Ising model on the body-centred tetragonal lattice, with J₁, J₂, J₃, W₁, W₂ and h

The infinite body-centred tetragonal lattice consists of the integer points (x, y, z) with all three coordinates even or all odd, with metric R² = x² + y² + 3z². Each site has a spin σ = ±1, and H = Σ J σᵢσⱼ + Σ W σᵢσⱼσₖ − Σ h σᵢ, counting each pair once, with couplings labelled by symmetry class. W₁ acts on every image of the triangle (0,0,0), (2,0,0), (1,1,1) (8 per site). W₂ acts on every image of the right triangle (0,0,0), (2,0,0), (0,2,0) (4 per site).

class | R² | example | pairs per site
1 | 4 | (0,0,0) to (2,0,0) | 2
2 | 5 | (0,0,0) to (1,1,1) | 4
3 | 8 | (0,0,0) to (2,2,0) | 2

Bound the ground-state energy per site, E₀, for (J₁, J₂, J₃, W₁, W₂, h) = (6, 2, 5, −2, 1, 4), (5, −3, 4, 1, 1, 5) and (12, −8, 13, 5, −3, 17).

With spatial averages M = ⟨σ⟩, C = ⟨σᵢσⱼ⟩ and T = ⟨σᵢσⱼσₖ⟩, the energy per site is E = 2J₁C₁ + 4J₂C₂ + 2J₃C₃ + 8W₁T₁ + 4W₂T₂ − hM. An inequality that holds in every state of a small cluster can be averaged over all the cluster's symmetry images. That makes it a linear constraint on these moments in any configuration, periodic or not. Below, a, b, c, … are the values on a cluster's sites, in order, and brackets give the classes of their pairs. Each step adds a constraint that the last optimum violates, and minimizes E again. The steps were picked from a wider search, with the final certificate known.

For (6, 2, 5, −2, 1, 4), E = −4M + 12C₁ + 8C₂ + 10C₃ − 16T₁ + 4T₂. Term by term, E ≥ −54 at the moments (M, C₁, C₂, C₃, T₁, T₂) = (1, −1, −1, −1, 1, −1).
On the pair a (0,0,0), b (2,2,0) [in class 3], L₁ = ⟨(1−a)(1−b)⟩ = 1 − 2M + C₃ ≥ 0. It was −2 at the last optimum; now linear programming gives E ≥ −50 at (0, −1, −1, −1, 1, −1).
On the right triangle a (0,0,0), b (2,0,0), c (0,2,0) [ab, ac in class 1; bc in 3], ⟨(a+b+c)²⟩ = 3 + 4C₁ + 2C₃ ≥ 1, as the sum is odd, so L₂ = 1 + 2C₁ + C₃ ≥ 0. It was −2; now E ≥ −38 at (0, 0, −1, −1, 1, −1).
On (0,0,0), (2,2,0), (1,1,1) [ac, bc in 2; ab in 3], (a+b+c)² ≥ 1 gives L₃ = 1 + 2C₂ + C₃ ≥ 0. It was −2; now E ≥ −34 at (1, −1, −1, 1, 1, −1).
On (0,0,0), (2,0,0) [in class 1], L₄ = ⟨(1−a)(1−b)⟩ = 1 − 2M + C₁ ≥ 0. It was −2; now E ≥ −94/3 at (1/3, −1/3, −1/3, −1/3, 1, −1).
On the tetrahedron a (0,0,0), b (2,0,0), c (1,−1,1), d (1,1,1), add these lines, whose means follow the arrows:
  −(a + b + c + d) → −4M
  2(ab + cd) → 4C₁
  2(ac + ad + bc + bd) → 8C₂
  −3(abc + abd + acd + bcd) → −12T₁
Over 2⁴ states the least sum is −4, so L₅ = 1 − M + C₁ + 2C₂ − 3T₁ ≥ 0. It was −10/3; now E ≥ −22 at (0, 0, 1, −1, 1, −1).
On the tetrahedron a (0,0,0), b (2,0,0), c (0,2,0), d (1,1,1) [bd, cd in 2; bc in 3; abc in T₂; abd, acd in T₁], ⟨(1+a)(1−b)(1−c)(1+d) + (1+a)(1+b)(1+c)(1−d)⟩ = 2 + 2M − 4C₂ + 2C₃ − 4T₁ + 2T₂, so L₆ = 1 + M − 2C₂ + C₃ − 2T₁ + T₂ ≥ 0. It was −5; now E ≥ −358/23 at (5/23, −5/23, −5/23, −13/23, 1/23, −1).
On the square a (0,0,0), b (2,0,0), c (0,2,0), d (2,2,0), add:
  a + b + c + d → 4M
  2(ab + ac + bd + cd) → 8C₁
  2(ad + bc) → 4C₃
  3(abc + abd + acd + bcd) → 12T₂
Over 2⁴ states the least sum is −4, so L₇ = 1 + M + 2C₁ + C₃ + 3T₂ ≥ 0. It was −64/23; now E ≥ −458/33 at (1/11, −1/11, −1/11, −9/11, 7/33, −1/33).
On (0,0,0), (2,0,0), (0,2,0) [ab, ac in 1; bc in 3; abc in T₂], L₈ = ⟨(1−a)(1−b)(1−c)⟩ = 1 − 3M + 2C₁ + C₃ − T₂ ≥ 0. It was −8/33; now E ≥ −122/9 at (0, −1/9, −1/9, −7/9, 2/9, 0).
On the sites of L₆, ⟨(1−a)(1−b)(1−c)(1−d) + (1−a)(1+b)(1+c)(1+d)⟩ = 2 − 2M + 4C₂ + 2C₃ − 4T₁ − 2T₂, so L₉ = 1 − M + 2C₂ + C₃ − 2T₁ − T₂ ≥ 0. It was −4/9; now E ≥ −12 at (0, −1/4, 0, −1/2, 1/4, 0).
The certificate is E + 12 = 2L₂ + 2L₅ + (3/2)L₆ + (9/4)L₇ + (3/4)L₈ + (7/2)L₉, in which no term is negative. From above, a search of periodic cells suggests σ = −1 only where 2x + y + 2z ≡ 0, 1, 3, 4 mod 8 (8-site cell). Per cell 10 of 16, 16 of 32 and 12 of 16 pairs are antiparallel, which matches the optimum, so E₀ = −12.
Relative to the ordering energy (a uniformly random configuration’s energy minus this one’s), 12, the gap went 350%, 317%, 217%, 183%, 161%, 83%, 30%, 16%, 13%, 0, and dropping one constraint reopens it to 25% (L₂), 50% (L₅), 50% (L₆), 30% (L₇), 3.8% (L₈) or 13% (L₉). For general couplings the multipliers are (2J₁ − 4W₂ − h)/2 on L₂, (J₁ − 2J₃ − 4W₁)/2 on L₅, (2J₃ − J₁ − 8J₂ − 12W₁)/8 on L₆, (8J₂ + 6J₃ + 12W₁ + 24W₂ + 2h − 3J₁)/16 on L₇, (2J₃ + 4W₁ + 8W₂ + 6h − J₁ − 8J₂)/16 on L₈ and (8J₂ + 10J₃ + 4W₁ − 5J₁)/8 on L₉. Varying h alone, the proof holds for 2 ≤ h ≤ 8.

For (5, −3, 4, 1, 1, 5), E = −5M + 10C₁ − 12C₂ + 8C₃ + 8T₁ + 4T₂. With L₁ to L₉, E ≥ −28 at (0, 0, 1, −1, −1, 0).
On (0,0,0), (2,0,0), (1,1,1) [ab in 1; ac, bc in 2], (a+b−c)² ≥ 1 gives L₁₀ = 1 + C₁ − 2C₂ ≥ 0. It was −1; now E ≥ −22 at (0, 0, 1/2, −1, −1, 0).
On the sites of L₃, (a+b−c)² ≥ 1 gives L₁₁ = 1 − 2C₂ + C₃ ≥ 0. It was −1; now E ≥ −37/2 at (1/2, 0, 1/2, 0, −1, −1/2).
On (0,0,0), (2,0,0), (1,1,1) [ab in 1; ac, bc in 2; abc in T₁], L₁₂ = ⟨(1−a)(1−b)(1+c)⟩ = 1 − M + C₁ − 2C₂ + T₁ ≥ 0. It was −3/2; now E ≥ −16 at (0, 0, 0, −1, −1, 0).
On the sites of L₆, ⟨(1−a)(1−b)(1−c)(1+d) + (1−a)(1+b)(1+c)(1−d)⟩ = 2 − 2M − 4C₂ + 2C₃ + 4T₁ − 2T₂, so L₁₃ = 1 − M − 2C₂ + C₃ + 2T₁ − T₂ ≥ 0. It was −2; now E ≥ −10 at (0, −1/3, 1/3, −1/3, 0, 0).
On a (0,0,0), b (2,0,0), c (0,2,0), d (2,2,0), e (1,1,1) [ab, ac, bd, cd in 1; ae, be, ce, de in 2; ad, bc in 3], ⟨(a+b+c+d−e)²⟩ = 5 + 8C₁ − 8C₂ + 4C₃ ≥ 1, so L₁₄ = 1 + 2C₁ − 2C₂ + C₃ ≥ 0. It was −2/3; now E ≥ −29/3 at (1/3, 0, 1/3, −1/3, 0, −1/3).
The certificate is E + 29/3 = (65/24)L₇ + (23/24)L₈ + (2/3)L₁₁ + (5/3)L₁₂ + (19/6)L₁₃ + (1/2)L₁₄. Take σ = −1 only where 5x − y ≡ 0, 2, 6, 20 mod 24 (12-site cell). Per cell 12 of 24, 16 of 48 and 16 of 24 pairs are antiparallel, which matches the optimum, so E₀ = −29/3.
Relative to the ordering energy, 29/3, the gap went 190%, 128%, 91%, 66%, 3.4%, 0, and dropping one constraint reopens it to 72% (L₇), 3.4% (L₈), 8.6% (L₁₂), 66% (L₁₃) or 3.4% (L₁₄). Dropping just L₁₁ costs nothing. The simpler choice of σ = −1 only where 2x + y + 2z ≡ 0, 1, 2, 5 mod 8 (8-site cell) has moments (0, −1/4, 0, −1/2, −1/4, 0), so the certificate's nonzero terms are L₁₁ = 1/2 and L₁₂ = 1/2, and it lies (2/3)·(1/2) + (5/3)·(1/2) = 7/6 above the lower bound.

For (12, −8, 13, 5, −3, 17), E = −17M + 24C₁ − 32C₂ + 26C₃ + 40T₁ − 12T₂. With L₁ to L₁₄, E ≥ −110/3 at (0, −2/3, −1/3, 1/3, −1, 0).
On the sites of L₅, add:
  a + b + c + d → 4M
  2(ab + cd) → 4C₁
  2(ac + ad + bc + bd) → 8C₂
  3(abc + abd + acd + bcd) → 12T₁
Over 2⁴ states the least sum is −4, so L₁₅ = 1 + M + C₁ + 2C₂ + 3T₁ ≥ 0. It was −10/3; now E ≥ −29 at (0, −1/4, 0, −1/2, −1/4, 0).
The certificate is E + 29 = 3L₂ + (15/8)L₇ + (17/8)L₈ + (31/2)L₁₃ + (7/2)L₁₄ + 3L₁₅. Take σ = −1 only where 2x + y + 2z ≡ 0, 1, 2, 5 mod 8 (8-site cell). Per cell 10 of 16, 16 of 32 and 12 of 16 pairs are antiparallel, which matches the optimum, so E₀ = −29.
Relative to the ordering energy, 29, the gap went 26%, 0, and dropping one constraint reopens it to 1.9% (L₂), 9.0% (L₇), 5.9% (L₈), 88% (L₁₃), 3.4% (L₁₄) or 26% (L₁₅). For general couplings the multipliers are (8J₂ + 14J₃ − 3J₁ − 12W₁ − 8W₂ − 2h)/4 on L₂, (2J₃ + 4W₁ + 12W₂ + h − J₁)/8 on L₇, (3J₁ − 6J₃ + 4W₁ + 4W₂ + 3h)/8 on L₈, (6J₃ + 4W₁ − 3J₁)/4 on L₁₃, (5J₁ − 8J₂ − 10J₃ + 4W₁)/4 on L₁₄ and (J₁ − 2J₃ + 4W₁)/2 on L₁₅. Varying h alone, the proof holds for 34/3 ≤ h ≤ 23.

The searches whose results were kept took 1 s.